Weighted clusters for the spin-1 bilinear-biquadratic model on the body-centred tetragonal lattice, J = (−1, −0.8), b = 4

Spins 1 sit on the infinite body-centred tetragonal lattice (square layers, each over the squares' centres of the last). Its 3D cell has one site (A), and A(0,0,1) is A shifted by (0,0,1) cells. Each cell's six bonds form two symmetry classes:
class 1, J₁ = −1: A–A(0,0,1), A–A(1,−1,0) (in a layer, making sheets)
class 2, J₂ = −0.8: A–A(1,0,0), A–A(0,1,0), A–A(1,0,1), A–A(0,1,1) (between layers, making a connected net)
H = Σ J [Sᵢ·Sⱼ + b (Sᵢ·Sⱼ)²] counts each bond once, with b = 4 and ħ = 1. Bound the ground-state energy per site, e.

Bounds are rounded outwards (lower ones down, upper ones up), and a tiny safety margin can shift even round values. Gaps and percentages come from the printed numbers.

Let c₁, c₂ be the means of ⟨S·S⟩ over each class and q₁, q₂ those of ⟨(S·S)²⟩ over each class. Then e = −2c₁ − 3.2 c₂ − 8q₁ − 12.8 q₂. One bond has S·S = −2, −1, 1 at total spin 0, 1, 2, with levels −14, −3, −5 in class 1; −11.2, −2.4, −4 in class 2. Term by term, e ≥ −2 × 14 − 4 × 11.2 = −72.8000.

Any state bounds e from above. These repeat a unit along the given cell vectors, perhaps with commuting or disjoint gates on top, so that interval arithmetic can evaluate them on the infinite lattice.
optimized unit | repeated by | e ≤
one unentangled spin | (1,0,0) (0,1,0) (0,0,1) | −41.6 + 10⁻⁶
one 10-site cluster | (2,1,1) (2,−2,0) (1,0,2) | −42.0819
one 9-site cluster joined by three 3-site gates | (2,−1,0) (1,2,1) (1,0,2) | −42.3195

For Anderson's cluster bound, spread one cell's total couplings, −2 for c₁, −3.2 for c₂, −8 for q₁ and −12.8 for q₂, over the matching terms in a cluster, to make an operator W. Averaged over its symmetry copies, ⟨W⟩ = e in the ground state, so e ≥ λ for its lowest eigenvalue λ. The weights can be tuned, and other terms added with weights that cancel over equivalent places, since neither changes that average. These are six of 42 clusters tried with tuned weights, each the best trade-off of bound and simplicity in its size range, except III, picked as a weaker contrast:
I, a class-2 bond with two of its 18 neighbours: A, A(1,0,0), A(0,0,−1), A(1,−1,0)
II, a class-2 bond with three of its 18 neighbours: A, A(1,0,0), A(0,0,−1), A(0,1,0), A(1,−1,0)
III, a class-1 square with two of its 26 neighbours: A, A(0,0,1), A(1,−1,1), A(1,−1,0), A(0,−1,0), A(1,0,1)
IV, a triangle with four of its 22 neighbours: A, A(1,0,0), A(0,1,0), A(0,0,−1), A(0,0,1), A(1,0,1), A(0,1,1)
V, A with seven of its twelve neighbours: A, A(0,0,−1), A(1,−1,0), A(−1,1,0), A(1,0,0), A(0,1,0), A(−1,0,−1), A(0,−1,−1)
VI, a triangle with seven of its 22 neighbours: A, A(1,0,0), A(0,1,0), A(0,0,−1), A(1,0,1), A(0,1,1), A(1,−1,0), A(−1,1,0), A(−1,0,−1), A(0,−1,−1)

The table has certified lower bounds on e, with the number of free weights in brackets. The gap is from a row's best bound to the best trial state's energy, relative to 14.5862, that state's depth below the infinite-temperature energy −416/15.
cluster | sites | bonds by class | equal weights | tuned weights | added pair terms | added four-site terms | gap | seconds
I | 4 | 2+3 | −52.8126 | −52.0001 (2) | none free | none free | 66% | <0.1
II | 5 | 3+5 | −48.7247 | −48.1411 (12) | none free | −48.1410 (14) | 40% | 0.2
III | 6 | 4+8 | −48.5956 | none free | none free | none free | 43% | 0.1
IV | 7 | 6+8 | −47.3471 | −46.4597 (6) | none free | −46.4597 (8) | 28% | 0.9
V | 8 | 5+12 | −47.4383 | −46.0775 (8) | none free | −46.0775 (14) | 26% | 2
VI | 10 | 8+16 | −46.4592 | −45.0907 (24) | −45.0669 (34) | not run | 19% | 90
On VI, tuned weights close 33% of the gap from −46.4592 and added pair terms 0.57%. The 5 sites of II beat the 6 of III by 0.4546.

Number the sites of V from 1 to 8. Each row's terms share its weight evenly.
for | terms | equal weight | mean in a ground state of that W | tuned weight
c₁ | 1–2 | −0.4 | −0.407 | 2.29
c₁ | 1–3, 1–4 | −0.8 | −0.456 | −5.29
c₁ | 5–6, 7–8 | −0.8 | −0.756 | 1
c₂ | 1–5, 1–6, 1–7, 1–8 | −16/15 | −0.170 | −7.48
c₂ | 2–5, 2–6, 2–7, 2–8 | −16/15 | −0.354 | −1.41
c₂ | 3–5, 3–8, 4–6, 4–7 | −16/15 | −0.605 | 5.69
q₁ | 1–2 | −1.6 | 2.374 | 0.29
q₁ | 1–3, 1–4 | −3.2 | 2.412 | −9.3
q₁ | 5–6, 7–8 | −3.2 | 2.708 | 1.01
q₂ | 1–5, 1–6, 1–7, 1–8 | −64/15 | 2.121 | −16.65
q₂ | 2–5, 2–6, 2–7, 2–8 | −64/15 | 2.294 | −1.73
q₂ | 3–5, 3–8, 4–6, 4–7 | −64/15 | 2.520 | 5.58
Equal weights let q₂ be 2.121 on 1–5 but 2.520 on the equivalent 3–5. Tuning gives these two terms the weights −4.2 and 1.4, and both means become 2.310 in a mixture of the tuned W's lowest states. For total Sᶻ = 0, 1, 2, 3, 4, W's lowest levels are −46.0775, −46.0730, −46.0659, −45.5664, −44.3700, and no other sector goes below the least of them. With these rounded weights, interval Cholesky factorization proves W ≥ −46.0776, so e ≥ −46.0776. The table's −46.0775 comes from a separate certificate, with the weights tuned to seven decimals.

The best lower bound is the table's entry for VI with added pair terms, whose certificate isn't printed. So −45.0669 ≤ e ≤ −42.3195, which is 0.7195 to 3.4669 below the unentangled state's −41.6.
uncertified mean | optimum of cluster VI | best trial state | difference × coefficient in e
c₁ | −0.2222 | −0.1041 | −0.2362
c₂ | −0.2222 | −0.0708 | −0.4845
q₁ | 2.2222 | 2.0760 | 1.1696
q₂ | 2.2222 | 2.0426 | 2.2989
The last column adds up to 2.7478, which differs from cluster VI's gap of 2.7474 as its optimum's means are only approximate.

Retuning cluster V, without added terms, at other values of b gives these bounds, beside its uncertified means:
b | e ≥ | c₁ | c₂ | q₁ | q₂
1 | −10.4001 | 0.21 | 0.21 | 1.79 | 1.79
2 | −22.2907 | −0.26 | −0.30 | 2.26 | 2.30
3 | −34.1835 | −0.25 | −0.31 | 2.25 | 2.31
5 | −57.9719 | −0.25 | −0.31 | 2.25 | 2.31
6 | −69.8666 | −0.25 | −0.32 | 2.25 | 2.31
8 | −93.6561 | −0.24 | −0.32 | 2.24 | 2.31
Used as a trial state at another b, the original ground state has energy e + (−2q₁ − 3.2 q₂)(b − 4), which can't be below that row's bound. Since e ≤ −42.3195, b = 8 gives 2q₁ + 3.2 q₂ ≤ (−93.6561 + 42.3195)/(−4) ≤ 12.835 and b = 1 gives 2q₁ + 3.2 q₂ ≥ (−10.4001 + 42.3195)/3 ≥ 10.639.